Choosing moments to bound the energy of 9H-purine in the Pariser–Parr–Pople model

The molecule is C₅H₄N₄, with the SMILES c1ncc2nc[nH]c2n1. Its nine heavy atoms, numbered in that order, have one π orbital each, and the 10 bonds are 1–2–…–9, 1–9 and 4–8. The Hamiltonian is H = −t Σ hᵢⱼ + Σ εᵢnᵢ + U Σ nᵢ↑nᵢ↓ + Σ Vᵢⱼ(nᵢ − zᵢ)(nⱼ − zⱼ), where hᵢⱼ = Σσ (c†ᵢσ cⱼσ + h.c.) hops along a bond. Here t = 2.4 eV and U = 11.13 eV. The site energy εᵢ is −2 eV on nitrogens 2, 5 and 9, −10 eV on nitrogen 7, and 0 elsewhere. The core charge zᵢ is 2 on atom 7, and 1 elsewhere. The geometry is idealized as flat, with bonds of 1.4 Å and regular rings. The last sum has each pair of atoms once. At r Å apart, Vᵢⱼ is the Mataga–Nishimoto form U/(1 + Ur/14.4) rounded to 0.01 eV, which at the shortest distances gives 5.35 eV at 1.40 Å, 4.05 eV at 2.265 Å and 3.87 eV at 2.425 Å.

E₀ is the lowest energy of this finite lattice model with 10 π electrons. Which of 10 families of constraints raise a lower bound on it most cheaply?

Bounds are rounded outwards (lower ones down, upper ones up). Unless stated otherwise, gaps and percentages come from the printed numbers.

The Hückel levels are −11.149, −5.696, −4.446, −3.475, −1.963, 1.452, 1.967, 2.637 and 4.672 eV, so 10 free electrons close a shell below a gap of 3.415 eV, at a total of −53.46 eV. With the interaction, the best determinant found gives E₀ ≤ −31.418 eV, and a Lanczos vector of spin 0 over 15,876 determinants gives E₀ ≤ −33.230 eV. Their difference, 1.812 eV, serves as the correlation energy.

A ground state makes the matrix ⟨A†B⟩ positive semidefinite for A, B in any list of operators, and has ⟨A†(Σnᵢ − 10)⟩ = 0, so the least ⟨H⟩ under these conditions is a lower bound. The first list has 1, cᵢσ, nᵢ, nᵢ↑nᵢ↓, cᵢ↑cᵢ↓, the spins Sᵢ and their adjoints. Averaging over spin rotations leaves 270 unknown moments, and the bound is −42.278 eV. No state has the optimal moments found. They make atom 3 empty, single and double with probabilities p₀ = 0.000, p₁ = 0.998 and p₂ = 0.002, for which Cauchy–Schwarz limits √(⟨h₂₃⟩² + ⟨h₃₄⟩²) to √(8p₁)(√p₀ + √p₂) = 0.13, yet they have √(1.414² + 1.153²) = 1.82.

At atom 4 the equations of motion are
  [c₄↑, H] = −2.4c₃↑ − 2.4c₅↑ − 2.4c₈↑ + 11.13n₄↓c₄↑ + φc₄↑,
  [n₄↓c₄↑, H] = 11.13n₄↓c₄↑ + φn₄↓c₄↑ − 2.4(n₄↓c₃↑ − S⁻₄c₃↓ + c†₃↓c₄↑c₄↓) − 2.4(n₄↓c₅↑ − S⁻₄c₅↓ + c†₅↓c₄↑c₄↓) − 2.4(n₄↓c₈↑ − S⁻₄c₈↓ + c†₈↓c₄↑c₄↓),
where φ = 5.35(n₃ − 1) + 5.35(n₅ − 1) + 5.35(n₈ − 1) + 4.05(n₆ − 1) + … is the potential of the other atoms.
They suggest some of these 10 candidates, each taken together with adjoints, spin-rotated images and i ↔ j:
- Hubbard operators: nᵢ↓cᵢ↑ on the 9 atoms
- bond hops: c†ᵢσ cⱼσ′ on the 10 bonds
- bond pairs: cᵢσ cⱼσ′ on the 10 bonds
- spin-dressed electrons: Sᶻᵢcⱼ↑ + S⁻ᵢcⱼ↓ on the 10 bonds
- charge-dressed electrons: nᵢcⱼ↑ on the 10 bonds
- spin twists: Sᵢ×Sⱼ on the 10 bonds
- assisted hops: Σσ (nᵢ,−σ − ½)c†ᵢσ cⱼσ on the 10 bonds
- distant spin dressings: Sᶻᵢcₖ↑ + S⁻ᵢcₖ↓ on the 13 pairs i, k two bonds apart
- distant pair dressings: c†ₖ↓cᵢ↑cᵢ↓ on the 13 pairs i, k two bonds apart
- two-site density matrices: ρ ⪰ 0 on the 10 bonds

Each round tries every candidate left. The table gives the share of the remaining gap that it closes, and in brackets the moments that it adds. Of those that close at least 2% and a third of the round's largest share, the best per added moment is kept. A row ends when its family is kept. We stop after six rounds. Figures for sets whose bounds aren't printed use unrounded values.

candidate | round 1 | round 2 | round 3 | round 4 | round 5 | round 6
Hubbard operators | 70% (108) | 63% (78)
bond hops | 80% (397) | 72% (377) | 49% (377)
bond pairs | 37% (180) | 16% (160) | 0% (160) | 1% (134) | 6% (134) | 2% (134)
spin-dressed electrons | 0% (337) | 33% (307) | 23% (447) | 33% (408)
charge-dressed electrons | 41% (337) | 24% (307) | 49% (447) | 26% (408) | 32% (677)
spin twists | 0% (45) | 11% (45) | 0% (45) | 7% (135) | 2% (109) | 1% (109)
assisted hops | 34% (709) | 23% (679) | 14% (666) | 19% (935) | 16% (896) | 13% (818)
distant spin dressings | 0% (506) | 11% (506) | 5% (625) | 22% (565) | 15% (917) | 20% (1207)
distant pair dressings | 3% (466) | 5% (466) | 3% (622) | 3% (612) | 8% (964) | 10% (1313)
two-site density matrices | 27% (30)

round | added | moments | largest block | seconds for the kept set | E₀ ≥ | gap/correlation energy
1 | two-site density matrices | 300 | 18 | 0.4 | −39.821 | 364%
2 | Hubbard operators | 378 | 18 | 0.7 | −35.658 | 134%
3 | bond hops | 755 | 38 | 1.6 | −34.479 | 69%
4 | spin-dressed electrons | 1163 | 38 | 2.8 | −34.064 | 46%
5 | charge-dressed electrons | 1840 | 58 | 8.4 | −33.796 | 31%
6 | distant spin dressings | 3047 | 84 | 24 | −33.683 | 25%

The spin-dressed electrons work together with the two-site density matrices: they raise the bound by under 0.001 eV in round 1, but by 2.159 eV in round 2. Once the Hubbard operators are in, the gain from bond hops falls from 4.771 eV to 1.179 eV. Leaving one family out of the final set multiplies its gap by 1.05 (two-site density matrices), 2.2 (Hubbard operators), 1.53 (bond hops), 1.58 (spin-dressed electrons), 1.57 (charge-dressed electrons) and 1.25 (distant spin dressings).

Here are some uncertified moments of the optima found, beside the trial state's. Some spin correlations are left out.

moment | round 1 | round 2 | round 6 | trial state
⟨n₁⟩ | 0.983 | 0.885 | 0.890 | 0.879
⟨n₂⟩ | 1.046 | 1.150 | 1.175 | 1.177
⟨n₃⟩ | 0.993 | 0.917 | 0.909 | 0.898
⟨n₄⟩ | 1.037 | 1.018 | 1.006 | 1.010
⟨n₅⟩ | 1.163 | 1.215 | 1.234 | 1.239
⟨n₁↑n₁↓⟩ | 0.067 | 0.112 | 0.112 | 0.115
⟨n₂↑n₂↓⟩ | 0.100 | 0.247 | 0.264 | 0.273
⟨n₃↑n₃↓⟩ | 0.062 | 0.114 | 0.117 | 0.120
⟨n₄↑n₄↓⟩ | 0.071 | 0.196 | 0.186 | 0.194
⟨n₅↑n₅↓⟩ | 0.217 | 0.294 | 0.308 | 0.316
⟨h₁₂⟩ | 1.354 | 1.198 | 1.145 | 1.136
⟨h₁₉⟩ | 1.331 | 1.284 | 1.274 | 1.305
⟨h₂₃⟩ | 1.312 | 1.292 | 1.267 | 1.298
⟨h₃₄⟩ | 1.181 | 1.088 | 1.085 | 1.070
⟨h₄₅⟩ | 1.103 | 1.011 | 0.939 | 0.904
⟨S₁·S₂⟩ | – | – | −0.231 | −0.215
⟨S₁·S₉⟩ | – | – | −0.284 | −0.283
⟨S₂·S₃⟩ | – | – | −0.283 | −0.280
⟨S₃·S₄⟩ | – | – | −0.203 | −0.188

The mean occupations per one-electron orbital, each rounded on its own, are:

level | round 1 | round 2 | round 6 | trial state
−11.149 | 1.930 | 1.918 | 1.904 | 1.912
−5.696 | 1.969 | 1.968 | 1.944 | 1.950
−4.446 | 1.978 | 1.956 | 1.937 | 1.933
−3.475 | 1.939 | 1.882 | 1.887 | 1.896
−1.963 | 1.969 | 1.840 | 1.853 | 1.880
1.452 | 0.068 | 0.192 | 0.169 | 0.153
1.967 | 0.071 | 0.135 | 0.151 | 0.133
2.637 | 0.056 | 0.078 | 0.100 | 0.092
4.672 | 0.020 | 0.031 | 0.055 | 0.051

With the multipliers checked in interval arithmetic, the families kept give −33.683 ≤ E₀ ≤ −33.230 eV.